Mo³⁷⁺ with a weaker or stronger exclusion principle

Mo³⁷⁺ (boron-like molybdenum) has 5 electrons and a fixed nucleus, with H = Σᵢ(−½∇ᵢ² − 42/rᵢ) + W (continuum, nonrelativistic, atomic units), where W sums 1/rᵢⱼ over 10 pairs. Suppose that the electrons were fermions with g spin states: g = 2 is the real case, and g = 5 has the same lowest energy as bosons. Bound the lowest energy E(g) for g = 1, 2, 3, 4 and 5.

Bounds on energies and on their ratios are rounded outwards (lower ones down, upper ones up). Gaps and percentages come from the printed numbers.

Without W, shell n holds gn² particles at −882/n²:

g | shell populations | Σ 1/(2n²) | E(g) ≥
1 | 1, 4 | 1 | −1764.0
2 | 2, 3 | 11/8 | −2425.5
3 | 3, 2 | 7/4 | −3087.0
4 | 4, 1 | 17/8 | −3748.5
5 | 5 | 5/2 | −4410.0

Smearing the 5 electrons to Gaussians of width s lowers their repulsion, and their difference from a screening charge (charges q shaped like exp(−r²/a²)) has a positive Coulomb energy. Dropping that square gives Onsager's inequality W ≥ Σᵢu(rᵢ) − D, with u(r) = maxₛ[Σq erf(r/√(a² + s²))/r − 1/(√(2π)s)] and D = ΣΣqq′/√(π(a² + a′²)). That leaves independent electrons, whose lowest levels we add up. This holds for every g, with g(2l + 1) places in each level of −½∇² − 42/r + u.

For g = 1, (q, a) = (1.49, 0.058), (3.44, 0.14) gives D ≤ 87.16 and, per electron, the lower bounds 1s −844.11, 2s −195.76, 2p³ −193.14, so E(1) ≥ −1619.29 − 87.16 ≥ −1706.5. Hartree–Fock for 1s 2s 2p³ gives E(1) ≤ −1691.6.

For g = 2, (q, a) = (1.94, 0.041), (2.99, 0.14) gives D ≤ 106.97 (the unrounded sum of self-energies near 36.6, 25.5 and a cross term near 44.9) and, per electron, the lower bounds 1s² −835.31, 2s² −194.24, 2p −191.07, so E(2) ≥ −2250.17 − 106.97 ≥ −2357.2. Hartree–Fock for 1s² 2s² 2p gives E(2) ≤ −2329.1.

For g = 3, (q, a) = (1.49, 0.028), (1.63, 0.055), (1.86, 0.16) gives D ≤ 143.41 and, per electron, the lower bounds 1s³ −823.01, 2s² −192.10, so E(3) ≥ −2853.23 − 143.41 ≥ −2996.7. Hartree–Fock for 1s³ 2s² gives E(3) ≤ −2953.0.

For g = 4, (q, a) = (1.68, 0.025), (2.21, 0.048), (1.1, 0.15) gives D ≤ 197.40 and, per electron, the lower bounds 1s⁴ −808.72, 2s −189.44, so E(4) ≥ −3424.32 − 197.40 ≥ −3621.8. Hartree–Fock for 1s⁴ 2s gives E(4) ≤ −3559.7.

For g = 5, (q, a) = (2.24, 0.024), (2.73, 0.051) gives D ≤ 264.13 (the unrounded sum of self-energies near 83.4, 58.3 and a cross term near 122) and, per electron, the lower bounds 1s⁵ −794.19, so E(5) ≥ −3970.95 − 264.13 ≥ −4235.1. Hartree–Fock for 1s⁵ gives E(5) ≤ −4151.9. By hand, 5 copies of exp(−ζr) with ζ = 42 − 5 × 4/16 = 40.75 give −5ζ²/2 ≤ −4151.4.

Each gap, split by evaluating the steps in the determinant, against its exchange and self-interaction energy X (uncertified):

g | gap | gap/upper bound's size | smearing loss | dropped square | the rest | X | gap/X
1 | 14.9 | 0.88% | 6.4 | 8.3 | 0.2 | 35.7 | 0.42
2 | 28.1 | 1.2% | 15.4 | 12.5 | 0.2 | 39.2 | 0.72
3 | 43.7 | 1.5% | 24.2 | 19.2 | 0.3 | 46.3 | 0.94
4 | 62.1 | 1.7% | 33.6 | 28.0 | 0.5 | 54.9 | 1.1
5 | 83.2 | 2.0% | 44.0 | 38.6 | 0.6 | 63.4 | 1.3

Thomas–Fermi theory would make E proportional to g^(2/3), which ratios of the bounds can test.

g | (g/2)^(2/3) | E(g)/E(2), certified | that scaling is
1 | 0.630 | 0.717 to 0.733 | too small
3 | 1.310 | 1.252 to 1.287 | too large
4 | 1.587 | 1.510 to 1.556 | too large
5 | 1.842 | 1.761 to 1.819 | too large

So the exclusion principle costs Mo³⁷⁺ between 1794.7 and 1906.0 hartree.